Free energy of a sixteen-vertex model on the square lattice

Each edge of the infinite square lattice is empty (0) or carries a bond (1). A vertex has Boltzmann weight 1 with no bond, two bonds in line or four bonds; 2 with one bond or three bonds; and is otherwise forbidden. Bound κ = lim Z^(1/N), where Z sums these weights on a rectangle of N vertices, with the outgoing edges free. The free energy per vertex is −kT ln κ.

Bounds are rounded outwards (lower ones down, upper ones up), and the gaps between them come from the printed numbers.

Let λₙ and μₙ be the growth factors of Z per row on an open strip and on a cylinder, with rows of n vertices. Building Z column by column instead uses a matrix S that is symmetric, because the weights are mirror symmetric. Rayleigh's principle for S, with half of a strip as trial vector, gives κ^(n−m) ≥ λₙ/λₘ for even m < n, and tr Sⁿ gives κⁿ ≤ μₙ for even n (Calkin–Wilf).

Each growth factor is the top eigenvalue of a transfer matrix T, in which a row stands for the n edges that lead to the next. Rows equivalent under spatial symmetry or exchanging 0 with 1 form one class. Entry (i, j) sums the weights of all rows of class j that can follow one of class i. Rows that are forbidden, or that nothing can follow, are left out.

With no vertices a row is one free edge, so λ₀ = 2.
Strip of 1, on 0 alone: λ₁ = 10.
Strip of 2, on 00, 01: T = [26 24; 24 26], so λ₂ = 50.
Cylinder of 2, joined both ways round, on 00, 01: T = [18 8; 8 18], so μ₂ = 26.
Strip of 3, on 000, 001, 010: T = [70 120 60; 60 130 60; 60 120 70], so λ₃ = 250.
Cylinder of 3, on 000, 001: T = [42 84; 28 98], so μ₃ = 126.
Strip of 4, on 0000, 0001, 0010, 0011, 0101, 0110: T = [194 312 312 144 144 144; 156 338 288 156 156 156; 156 288 338 156 156 156; 144 312 312 194 144 144; 144 312 312 144 194 144; 144 312 312 144 144 194], so λ₄ = 1250.
Cylinder of 4, on 0000, 0001, 0011, 0101: T = [114 272 160 80; 68 354 136 68; 80 272 194 80; 80 272 160 114], so μ₄ = 626.
Strip of 5, on 00000, 00001, 00010, 00011, 00100, 00101, 00110, 01001, 01010, 01110: T = [550 840 840 720 420 720 720 720 360 360; 420 910 720 780 360 780 720 780 360 420; 420 720 910 780 360 720 780 780 420 360; 360 780 780 970 360 780 780 720 360 360; 420 720 720 720 550 840 840 720 360 360; 360 780 720 780 420 910 720 780 420 360; 360 720 780 780 420 720 910 780 360 420; 360 780 780 720 360 780 780 970 360 360; 360 720 840 720 360 840 720 720 550 420; 360 840 720 720 360 720 840 720 420 550], so λ₅ = 6250.
Cylinder of 6, on 000000, 000001, 000011, 000101, 000111, 001001, 001011, 010101: T = [858 3288 2928 2928 1248 1464 2496 416; 548 3298 2760 2760 1464 1380 2928 488; 488 2760 3298 2928 1512 1464 2760 416; 488 2760 2928 3298 1380 1464 2760 548; 416 2928 3024 2760 1834 1248 2928 488; 488 2760 2928 2928 1248 1834 3024 416; 416 2928 2760 2760 1464 1512 3298 488; 416 2928 2496 3288 1464 1248 2928 858], so μ₆ = 15626.

Each eigenvalue lies between a Rayleigh quotient and the largest ratio (Tv)ᵢ/vᵢ of a positive vector (Collatz–Wielandt), and what follows uses those enclosures unrounded, or the exact values. The table skips some odd n, takes the best m, and gives the least gap so far in ln κ over the estimated entropy, Δ ≈ 1.05 per vertex.
n | m | κ ≥ | κ ≤ | gap/Δ | time
1 | 0 | 5.0000 | – | – | <0.01 s
2 | 0 | 5.0000000000 | 5.0990195136 | 1.9% | <0.01 s
3 | 2 | 5.0000 | – | 1.9% | <0.01 s
4 | 2 | 5.0000 | 5.0020 | 0.038% | <0.01 s
5 | 4 | 5.0000 | – | 0.038% | <0.01 s
6 | 4 | 4.999999 | 5.000054 | 0.0010% | <0.01 s
8 | 6 | 4.9999999 | 5.0000016 | 3.0×10⁻⁵% | <0.01 s
10 | 8 | 4.999999999 | 5.000000052 | 9.9×10⁻⁷% | 0.01 s
12 | 10 | 4.9999999999 | 5.0000000018 | 3.4×10⁻⁸% | 0.05 s

Altogether 5.0000000000 ≤ κ ≤ 5.0000000018, so 1.60943791243 ≤ ln κ ≤ 1.60943791280. Averaging each vertex weight independently, like Pauling, gives κ ≈ 4 × 20/16 = 5.0000, whose logarithm is not excluded by the bounds.